A two-dimensional donor with Rashba and Dresselhaus couplings, in an in-plane Zeeman field

In effective atomic units, H = ½p² + 0.75σ_xp_y − 0.25σ_yp_x − ½σ_x − 1/r, with Pauli matrices σ. The Rashba and Dresselhaus constants are 0.5 and 0.25, with x along [110]. Enclose E, the lowest level with odd parity under x → −x combined with σ_x, in the 2D continuum.

Bounds are rounded outwards (lower ones down, upper ones up), and each ε up to which W ≥ 0 is proved is rounded down. Gaps and percentages come from the printed numbers.

Without the attraction, H₀ has the lowest band ½p² − √((0.75p_y − 0.5)² + (0.25p_x)²). At its minimum the spin lies along the field, and the energy is E₀ = −0.75²/2 − 0.5 = −0.78125. Below, a label (m, spin) stands for its normalized projection on the mirror sector, so that m = 0 with ↑ has the spinor (|↑⟩ − |↓⟩)/√2.

Absorbing the coupling into a matrix gauge field costs at most (0.0625 + 0.5625)/2, so the diamagnetic inequality gives E ≥ −2 − 0.3125 − 0.5 = −2.8125. Giving 0.36p² to the attraction puts its lowest level in this sector, n = 1/2, at −2/0.72. Then the band of H₀ − 0.36p² starts at −0.75²/0.56 − 0.5 = −337/224. Together, E ≥ −4.283. From above, the trial function e^(−λr) with n, m, spin = 1/2, 0, ↑ has ⟨H⟩ = 0.5λ² − 2λ + 0.5, and λ = 2 gives E ≤ −1.5.

To prove E ≥ ε, show that H − ε has no negative eigenvalue. For a share t of the kinetic energy, write H − ε = [t(p² + λ²)/2 − 1/r] + W. The bracket is diagonal in the Sturmians, which are Coulomb functions with the common exponent λ and ⟨1/r⟩ = 1. Its entries are tλn − 1, with n = radial nodes + |m| + ½, so only the first few are negative. If W ≥ 0, then W ≥ WP(PWP)⁻¹PW for any projector P (Aronszajn), and with P on a few Sturmians that leaves a finite matrix. For one function φ, with w = ⟨s, Wφ⟩ on each Sturmian s, the determinant changes sign, so that one negative eigenvalue is lifted, if ⟨φ, Wφ⟩ + Σw²/(tλn − 1) < 0. Sturmians left out of a table have w = 0.

Take t = 0.49, λ = 2.2 and ε = −2.32. Then the band of H₀ − 0.245p² starts at −0.75²/1.02 − 0.5 = −143/136. That is at least ε + tλ²/2 = −1.1342, so W ≥ 0. For the single Sturmian φ with n, m, spin = 1/2, 0, ↑,
  Wφ = [0.561/r − 0.1 + 0.75σ_xp_y − 0.25σ_yp_x − ½σ_x]φ.
The table has each operator's element between s and φ at λ = 1. By scaling, w is their sum with the weights −0.1/2.2 ≈ −0.045455, 0.75, −0.25 and −0.5/2.2 ≈ −0.22727, plus 0.561 for s = φ.
s (n, m, spin) | overlap | σ_xp_y | σ_yp_x | σ_x | w | tλn − 1 | w²/(tλn − 1)
1/2, 0, ↑ | 1/2 | 0 | 0 | −1/2 | 0.6519 | −0.461 | −0.9219
3/2, 0, ↑ | −1/2 | 0 | 0 | 1/2 | −0.09091 | 0.617 | 0.01339
3/2, 1, ↑ | 0 | −√2/4 | −√2/4 | 0 | −0.1768 | 0.617 | 0.05066
3/2, 1, ↓ | 0 | √2/4 | −√2/4 | 0 | 0.3536 | 0.617 | 0.2026
The last column and ⟨φ, Wφ⟩ = 0.6519 add up to −0.0034 < 0. That lifts the bracket's only negative entry, so E ≥ −2.32.

A mixture φ = Σ c·s does better, at t = 0.43, λ = 2 and ε = −1.89. Then the band of H₀ − 0.215p² starts at −0.75²/1.14 − 0.5 = −151/152. That covers ε + tλ²/2 = −1.03. With ⟨X⟩ for ⟨s, Xφ⟩ at λ = 2,
  w = ⟨s, Wφ⟩ = 1.14·n·c − 0.11⟨1⟩ + 0.75⟨σ_xp_y⟩ − 0.25⟨σ_yp_x⟩ − 0.5⟨σ_x⟩.
s (n, m, spin) | c | ⟨1⟩ | ⟨σ_xp_y⟩ | ⟨σ_yp_x⟩ | ⟨σ_x⟩ | w | tλn − 1 | w²/(tλn − 1)
1/2, 0, ↑ | 20 | 4.7500 | −1.4142 | 0.70711 | −4.7500 | 12.015 | −0.57 | −253.26
3/2, 0, ↑ | 1 | −4.2500 | 0 | 0 | 4.2500 | 0.052500 | 0.29 | 0.00950
3/2, 1, ↑ | 1 | 0.750000 | −7.07107 | −7.07107 | −2.25000 | −0.78304 | 0.29 | 2.11
3/2, 1, ↓ | −3 | −2.2500 | 7.0711 | −7.0711 | 0.75000 | 1.8136 | 0.29 | 11.342
5/2, 0, ↑ | 0 | −0.50000 | 1.4142 | −0.70711 | 0.50000 | 1.0424 | 1.15 | 0.945
5/2, 1, ↑ | 0 | −0.433013 | −0.612372 | −0.612372 | 1.29904 | −0.90807 | 1.15 | 0.717
5/2, 1, ↓ | 0 | 1.2990 | 0.61237 | −0.61237 | −0.43301 | 0.68599 | 1.15 | 0.409
5/2, 2, ↑ | 0 | 0 | −2.5981 | −2.5981 | 0 | −1.2991 | 1.15 | 1.47
5/2, 2, ↓ | 0 | 0 | 0.86603 | −0.86603 | 0 | 0.86603 | 1.15 | 0.652
Here Σ cw = 234.1 and the last column sums to −235.6. Their total is negative, so E ≥ −1.89.

Now P takes all Sturmians with n ≤ N. The upper bound is Rayleigh–Ritz's in the same shells, with its own λ, and both are checked in interval arithmetic.
N | functions | λ | t | lower | upper | gap/binding | seconds, given λ
1/2 | 1 | 2.1 | 0.53 | −2.27 | −1.50 | 0.74 | 0.008
3/2 | 4 | 2 | 0.43 | −1.855 | −1.805 | 0.048 | 0.009
5/2 | 9 | 2 | 0.41 | −1.8224 | −1.8196 | 0.0027 | 0.009
9/2 | 25 | 2 | 0.41 | −1.8206657 | −1.8206592 | 6.3e-6 | 0.01
13/2 | 49 | 2 | 0.41 | −1.820662550 | −1.820662527 | 2.2e-8 | 0.01
The binding energy obeys 1.039412527 ≤ E₀ − E ≤ 1.039412550, and relative gaps use its lower end. The earlier lower bounds fall short of the best upper one by 95.4% (diamagnetic inequality), 237% (shared kinetic energy), 48% (one-function projection) and 6.7% (mixture).

Perturbation theory from −2 adds 0.5 at first order, and −0.3125 (|m| = 1) at second order. Its total, −1.81250, is above the best upper bound by 0.79% of the binding energy.

At N = 5/2 and λ = 2, a small t leaves more Sturmians with tλn < 1, and a large t makes W ≥ 0 fail sooner:
t | 1/(tλ) | W ≥ 0 is proved up to ε = | lower
0.04 | 12.5 | −0.873 | none found
0.1 | 5.00 | −1.013 | none found
0.2 | 2.50 | −1.252 | −1.834
0.41 | 1.22 | −1.797 | −1.8224
0.7 | 0.714 | −2.838 | −2.84

The best Ritz function's moments (uncertified), with the first trial's in brackets, are ⟨1/r⟩ ≈ 3.97 (4.00), ⟨r⟩ ≈ 0.507 (0.500), ⟨σ_xp_y⟩ ≈ −0.724 (0), ⟨σ_yp_x⟩ ≈ 0.313 (0) and ⟨σ_x⟩ ≈ −0.952 (−1.00). The weights of abs(m) = 0, 1 and 2 are 0.8901, 0.1069 and 0.0028, with the rest at higher abs(m).

Varying a factor on the coupling:
factor | E₀ | binding at least | at most
0.3 | −0.5253 | 1.0046 | 1.0047
0.7 | −0.6378 | 1.0222 | 1.0223
1 | −0.78125 | 1.0394 | 1.0395
1.4 | −1.05125 | 1.0618 | 1.0619

The sector's lowest level of H + gσ_x is concave in g, and its slope is the mean ⟨σ_x⟩. So the chords between lower bounds at ±g and E ≤ −1.820662527 enclose that mean.
g | lower at g | lower at −g | mean ≥ | ≤
0.1 | −1.916555375 | −1.726360037 | −0.959 | −0.943
0.01 | −1.830194613 | −1.811145807 | −0.9533 | −0.9516
0.002 | −1.822567764 | −1.818757948 | −0.95262 | −0.95228